10 repelling beads joined by 9 springs into a tree

Classical beads a to j move in three dimensions. Each of the springs ab, bc, cd, cf, cg, ch, ci, cj, de has the energy r²/2, and each of the 45 pairs of beads adds 1/r², r being their distance. Springs can cross. Enclose the lowest energy E₀.

Bounds are rounded outwards (lower ones down, upper ones up), the best c down, and energies in other dimensions up. Unless stated otherwise, gaps come from the printed bounds.

For any w > 0, 1/r² ≥ m(w) − wr²/2 with m = √(2w), and equality at w = 2/r⁴. Giving each pair a weight w leaves Σ m(w) plus a quadratic form in the positions, with the matrix Ω = L − L(w), where L is the springs' graph Laplacian and L(w) that of the weights. So Ω ⪰ 0 proves E₀ ≥ Σ m(w).

Equal weights. The degrees are 1, 2, 7, 2, 1, 1, 1, 1, 1, 1, and det(λ − L) = λ(λ − 1)⁴(λ² − 3λ + 1)(λ³ − 11λ² + 25λ − 10). Its lowest nonzero root, 0.38197, must cover the eigenvalue 10w of L(w), so w = 0.03819 (rounded down) and E₀ ≥ 12.43.

Paths. There are 9, 23, 12, 1 pairs at graph distances D = 1, 2, 3, 4. Try w = c/D⁴. By Cauchy–Schwarz a pair's r² is at most D times the sum of r² along a shortest path, so it loads each spring there by c/D³, shared equally among such paths. The loads, divided by c, are
bc cd: 1 + 7/8 + 7/27 + 1/64 = 2.1499
cf cg ch ci cj: 1 + 6/8 + 2/27 = 1.8241
ab de: 1 + 1/8 + 6/27 + 1/64 = 1.3628
Loads up to 1 keep Ω ⪰ 0, so c ≈ 0.4651. The unrounded c gives m ≈ 0.9645, 0.2411, 0.1072, 0.0603 and E₀ ≥ 15.57. Testing Ω directly allows c = 0.6002, for 17.68.

Free weights. E is convex in the Gram matrix of the beads, so its minimum in 9 dimensions is easy to find, and its unrounded distances give the best w, here rounded down.
pairs | D | r | w | m | r in 3D
ab de | 1 | 1.290 | 0.722 | 1.2017 | 1.29
bc cd | 1 | 1.590 | 0.313 | 0.7912 | 1.61
cf cg ch ci cj | 1 | 1.469 | 0.429 | 0.9263 | 1.50
ac ce | 2 | 2.880 | 0.029 | 0.2408 | 2.91
bd | 2 | 2.539 | 0.0481 | 0.3102 | 3.23
bf bg bh bi bj df dg dh di dj | 2 | 2.345 | 0.066 | 0.3633 | 2.20
fg fh fi fj gh gi gj hi hj ij | 2 | 2.222 | 0.0819 | 0.4047 | 1.76–2.85
ad be | 3 | 3.665 | 0.011 | 0.1483 | 4.52
af ag ah ai aj ef eg eh ei ej | 3 | 3.451 | 0.0141 | 0.1679 | 3.27
ae | 4 | 4.635 | 0.00433 | 0.0931 | 5.81
Ω has the diagonal 0.163, 0.576, 4.171, 0.576, 0.163, 0.083, 0.083, 0.083, 0.083, 0.083, and exact elimination finds only the positive pivots 0.163, 0.102, 0.190, 0.142, 0.0005, 0.001, 0.001, 0.0009, 0.0007. So E₀ ≥ 19.15. Weights of 14 digits (0.01 s) give 19.16, and with the best of 150 descents in 3D,
19.16 ≤ E₀ ≤ 19.77.

Relative to the upper bound, the gap is 37% with equal weights, 21% with paths, 11% with the best c and 3.1% with free weights. The relaxed optimum spans 6 dimensions (numerically), with Σx² = 14.0, 7.56, 2.47, 2.47, 2.47, 2.47 along its principal axes. The trial has Σx² = 22.1, 5.61, 5.61. Of the gap, from unrounded values, under 0.1% is the quadratic form Ω, and the tangents lose over 99.9%, led by the rows of fg (80.5%), bd (6.1%) and bf (4.9%). The best energies found in 1D (32.33) and in 2D (21.46) obey the same bound.